Temple and Schur bounds for V₆ as a fan of 4 triangles

Sites 1, 2, 4, 5, 6 are V⁴⁺ (s = 1/2); site 3 is V³⁺ (s = 1). H = Σ J Sᵢ·Sⱼ over 9 bonds (model values, cm⁻¹):
J = 200 on 1–6, 2–6, 4–6, 5–6
J = 40 on 2–3, 3–4
J = 20 on 1–2, 3–6, 4–5
Bound E(S), the lowest energy of total spin S, and find the ground state's spin.

Bounds are rounded outwards (lower ones down, upper ones up), and the squared elements w and the terms of Schur's sum are rounded up. Errors and differences come from the printed numbers.

With S(…) summing spins, H is H₀ = 20 S₁·S₂ + 20 S₄·S₅ + 200 S(1,2,4,5)·S₆ + 20 S(1,2,4,5,6)·S₃ plus V = −20 S₁·S₃ + 20 S₂·S₃ + 20 S₃·S₄ − 20 S₃·S₅. If S(1,2), S(4,5), S(1,2,4,5) and S(1,2,4,5,6) have spins a, b, c and d, H₀ has Kambe's levels ε = 10 a(a+1) + 10 b(b+1) − 100 c(c+1) + 90 d(d+1) + 10 S(S+1) − 125. Piece by piece,
  20 S₃·S(2,4) ≥ −20×1×(1 + 1) = −40
  −20 S₁·S₃ ≥ −20×(1/2)×1 = −10
  −20 S₃·S₅ ≥ −20×1×(1/2) = −10
So V ≥ −40 − 10 − 10 = −60.

By Weyl, a sector's nth level is at least its nth ε − 60; ρ is this bound for n = 2. Its first Kambe state has ⟨H⟩ = η ≥ E, where each bond of V adds J × projection factors × the dot product of the groups it joins. V's squared elements w to other states follow from 6j symbols, and only nonzero ones are listed. Temple gives E ≥ η − Σw/(ρ − η) if η < ρ. The Schur complement gives E ≥ L if L < ρ and Σ w/(ε − 60 − L) ≤ η − L.

S = 1/2, 9 multiplets: (a, b, c, d) = (1, 1, 2, 3/2) at ε = −340, (0, 1, 1, 1/2) at −230, (1, 0, 1, 1/2) at −230, (1, 1, 1, 1/2) at −210, …
  η = −340 − 20×(3/10)×(−5/2) + 20×(3/10)×(−5/2) + 20×(3/10)×(−5/2) − 20×(3/10)×(−5/2) = −340, and ρ = −290.
  To (0, 1, 1, 1/2) at −230: w = (−20 − 20)²×5/36 < 222.23
  To (1, 0, 1, 1/2) at −230: w = (20 + 20)²×5/36 < 222.23
  To (0, 1, 1, 3/2) at 40: w = (−20 − 20)²×5/72 < 111.12
  To (1, 0, 1, 3/2) at 40: w = (20 + 20)²×5/72 < 111.12
  Temple: E ≥ −340 − 666.7/50 ≥ −353.34.
  Schur: L = −348.31 works, as 222.23/58.31 + 222.23/58.31 + 111.12/328.31 + 111.12/328.31 ≤ 3.8112 + 3.8112 + 0.3385 + 0.3385 = 8.2994 ≤ 8.31.

S = 3/2, 10 multiplets: (a, b, c, d) = (1, 1, 2, 3/2) at ε = −310, (0, 1, 1, 1/2) at −200, (1, 0, 1, 1/2) at −200, (1, 1, 1, 1/2) at −180, …
  η = −310 − 20×(3/10)×(−1) + 20×(3/10)×(−1) + 20×(3/10)×(−1) − 20×(3/10)×(−1) = −310, and ρ = −260.
  To (0, 1, 1, 1/2) at −200: w = (−20 − 20)²×25/72 < 555.6
  To (1, 0, 1, 1/2) at −200: w = (20 + 20)²×25/72 < 555.6
  To (0, 1, 1, 3/2) at 70: w = (−20 − 20)²×1/90 < 17.78
  To (1, 0, 1, 3/2) at 70: w = (20 + 20)²×1/90 < 17.78
  Temple: E ≥ −310 − 1146.76/50 ≥ −332.94.
  Schur: L = −326.76 works, as 555.6/66.76 + 555.6/66.76 + 17.78/336.76 + 17.78/336.76 ≤ 8.323 + 8.323 + 0.053 + 0.053 = 16.752 ≤ 16.76.

S = 5/2, 5 multiplets: (a, b, c, d) = (1, 1, 2, 3/2) at ε = −260, (0, 1, 1, 3/2) at 120, (1, 0, 1, 3/2) at 120, (1, 1, 1, 3/2) at 140, …
  η = −260 − 20×(3/10)×(3/2) + 20×(3/10)×(3/2) + 20×(3/10)×(3/2) − 20×(3/10)×(3/2) = −260, and ρ = 60.
  To (0, 1, 1, 3/2) at 120: w = (−20 − 20)²×1/40 = 40
  To (1, 0, 1, 3/2) at 120: w = (20 + 20)²×1/40 = 40
  Temple: E ≥ −260 − 80/320 ≥ −260.25.
  Schur: L = −260.25 works, as 40/320.25 + 40/320.25 ≤ 0.125 + 0.125 = 0.25 ≤ 0.25.

Diagonalization certifies −344.6727 ≤ E(1/2) ≤ −344.6726. Errors from that upper end, relative to η − E ≈ −340 + 344.6726 = 4.6726, with Schur and Ritz keeping the lowest Kambe states exactly:
  Weyl: ≥ −400 (1184%)
  Temple: ≥ −353.34 (185%)
  1 state: ≥ −348.31 (78%), ≤ −340 (100%)
  3 states: ≥ −344.765 (2.0%), ≤ −343.90 (17%)
  5 states: ≥ −344.78 (2.3%), ≤ −344.02 (14%)
  8 states: ≥ −344.6727 (<0.01%), ≤ −344.6726 (<0.01%)
Schur's bound holds at every size, but need not rise with it.
Second-order perturbation theory, −340 − 222.23/110 − 222.23/110 − 111.12/380 − 111.12/380 ≈ −344.625, is too high by 1.0% of η − E.

For other spins Weyl gives E(7/2) ≥ 200 from (1, 1, 2, 5/2). So S = 1/2 is lowest, by between −326.76 + 344.6726 = 17.9126 and −310 + 344.6727 = 34.6727 cm⁻¹.